A two-dimensional acceptor with heavy–light hole mixing

In effective atomic units H = ½p² + 0.3[(p_x² − p_y²)σ_x + 2p_xp_yσ_y] − 2σ_z − 1/r, with Pauli matrices σ for the two hole subbands. Enclose E, the lowest level with F_z = L_z + σ_z = 2, in the 2D continuum.

Bounds are rounded outwards (lower ones down, upper ones up), and each ε up to which W ≥ 0 is proved is rounded down. Gaps and percentages come from the printed numbers.

The bands' inverse masses are 0.4 and 1.6. At p = 0 the states σ_z = 1, −1 have energies −2 and 2, so the lowest edge is E₀ = −2. The kinetic energy is ½p·Gp for a 4×4 matrix G, whose symmetric choice has eigenvalues −0.2, 1 (×2) and 2.2. The momenta commute, so 0.6iε_abσ_z can be added to G_ab for free, which makes them 0.4 (×3) and 2.8.

The kinetic energy is at least 0.2p², and the sector's lowest Coulomb level has n = 3/2, so E ≥ −1/(2·0.4·1.5²) − 2 ≥ −2.5556. From above, the trial function r e^(−λr) with n, m, spin = 3/2, 1, ↑ has ⟨H⟩ = 0.5λ² − (2/3)λ − 2, and λ = 0.67 gives E ≤ −2.2222.

To prove E ≥ ε, show that H − ε has no negative eigenvalue. For a share t of the kinetic energy, write H − ε = [t(p² + λ²)/2 − 1/r] + W. The bracket is diagonal in the Sturmians, which are Coulomb functions with the common exponent λ and ⟨1/r⟩ = 1. Its entries are tλn − 1, with n = radial nodes + |m| + ½, so only the first few are negative. W is a sum of squares ‖Xψ‖². Projecting each Xψ on a few Sturmians can only lower it, and leaves a finite matrix (Bazley–Fox).

Take t = 0.39, λ = 1.35 and ε = −2.3554, so that W = ½p·(G − 0.39)p + diag(0.0000125, 4.0000125). Drop the last term, which is positive. Let c₁ to c₈ be ψ's coefficients on (n, m, spin) = (3/2, 1, ↑), (5/2, 1, ↑), (7/2, 1, ↑), (7/2, 3, ↓), (9/2, 1, ↑), (9/2, 3, ↓), (11/2, 1, ↑), (11/2, 3, ↓). The bracket is nonnegative on all others, and on these it gives
  −0.21025c₁² + 0.31625c₂² + 0.84275c₃² + 0.84275c₄² + 1.36925c₅² + 1.36925c₆² + 1.89575c₇² + 1.89575c₈².
Projected on n ≤ 9/2, the term in p·(G − t)p adds
  0.6001(c₁ + 0.5100c₂ − 0.1667c₃ − 1.494c₄ − 0.2767c₅ − 0.7260c₆ − 0.1506c₇ − 0.3226c₈)²
  + 0.7274(c₂ + 0.4737c₃ + 0.1203c₄ − 0.5425c₅ − 1.423c₆ − 0.2953c₇ − 0.6326c₈)²
  + 0.6895(c₃ + (4√15/61)c₄ + 0.01104c₅ + 0.004105c₆ − 0.6234c₇ − 1.336c₈)²
  + 0.04555(c₄ + 0.2908c₆ − 0.04356c₈)²
  + 0.01761(c₅ + 0.3718c₆ + (√6/3)c₇ + 0.7435c₈)²
  + 0.04121(c₆ + (1/2)c₈)²
  + 0.003375(c₇)²
  + 0.03004(c₈)².
The sum has the diagonal 0.390, 1.20, 1.71, 2.28, 1.65, 3.21, 2.26, 3.53. Eliminating c₈ down to c₁ gives the pivots 3.53, 2.10, 3.00, 1.49, 2.18, 1.25, 0.645, 0.0074. With no negative pivots, E ≥ −2.3554.

Now every square is projected on n ≤ N + 1. The upper bound is Rayleigh–Ritz's on n ≤ N, with its own λ, and both are checked in interval arithmetic.
N | functions | λ | t | lower | upper | gap/binding | seconds, given λ
3/2 | 1 | 1.4 | 0.37 | −2.37 | −2.222 | 0.63 | 0.05
5/2 | 2 | 1.3 | 0.3 | −2.260 | −2.222 | 0.16 | 0.06
7/2 | 4 | 1.3 | 0.28 | −2.2424 | −2.2300 | 0.053 | 0.06
11/2 | 8 | 1.5 | 0.2 | −2.23522 | −2.23359 | 0.0070 | 0.06
15/2 | 12 | 1.5 | 0.2 | −2.23453 | −2.23416 | 0.0016 | 0.06
21/2 | 18 | 2 | 0.11 | −2.234347 | −2.234278 | 2.9e-4 | 0.06
29/2 | 26 | 2 | 0.11 | −2.2343130 | −2.2343021 | 4.7e-5 | 0.06
41/2 | 38 | 2.5 | 0.074 | −2.2343056 | −2.23430422 | 5.9e-6 | 0.07
57/2 | 54 | 3 | 0.052 | −2.23430463 | −2.23430443 | 8.5e-7 | 0.07
The binding energy obeys 0.23430443 ≤ E₀ − E ≤ 0.23430463, and relative gaps use its lower end. The earlier lower bounds fall short of the best upper one by 137% (heaviest mass) and 52% (the worked projection).

At N = 29/2 and λ = 2, a small t leaves more Sturmians with tλn < 1, and a large t makes W ≥ 0 fail sooner:
t | 1/(tλ) | W ≥ 0 is proved up to ε = | lower
0.01 | 50.0 | −2.0200 | none found
0.03 | 16.7 | −2.0600 | −2.234317
0.06 | 8.33 | −2.1200 | −2.234315
0.11 | 4.55 | −2.2200 | −2.2343130
0.22 | 2.27 | −2.4400 | −2.441

The best Ritz function's moments (uncertified), with the first trial's in brackets, are ⟨1/r⟩ ≈ 0.491 (0.447), ⟨r⟩ ≈ 2.78 (2.99), ⟨p²⟩ ≈ 0.553 (0.449) and ⟨σ_z⟩ ≈ 0.994 (1.00). The weights of abs(m) = 1 and 3 are 0.9972 and 0.0028.

Other levels, bounded the same way:
sector | level | lower | upper | level − E ≥ | ≤
F_z = 1 | 1 | −4.60078 | −4.60024 | −2.36648 | −2.36593
F_z = 0 | 1 | −2.23689 | −2.23688 | −0.00259 | −0.00257
F_z = −1 | 1 | −2.08614 | −2.08587 | 0.14816 | 0.14844

The sector's lowest level of H + gσ_z is concave in g, and its slope is the mean ⟨σ_z⟩. So the chords between lower bounds at ±g and E ≤ −2.23430443 enclose that mean.
g | lower at g | lower at −g | mean ≥ | ≤
0.6 | −1.63904873 | −2.83165234 | 0.9920 | 0.9956
0.06 | −2.17465485 | −2.29397369 | 0.99415 | 0.99449
0.006 | −2.22833876 | −2.24027070 | 0.99427 | 0.99438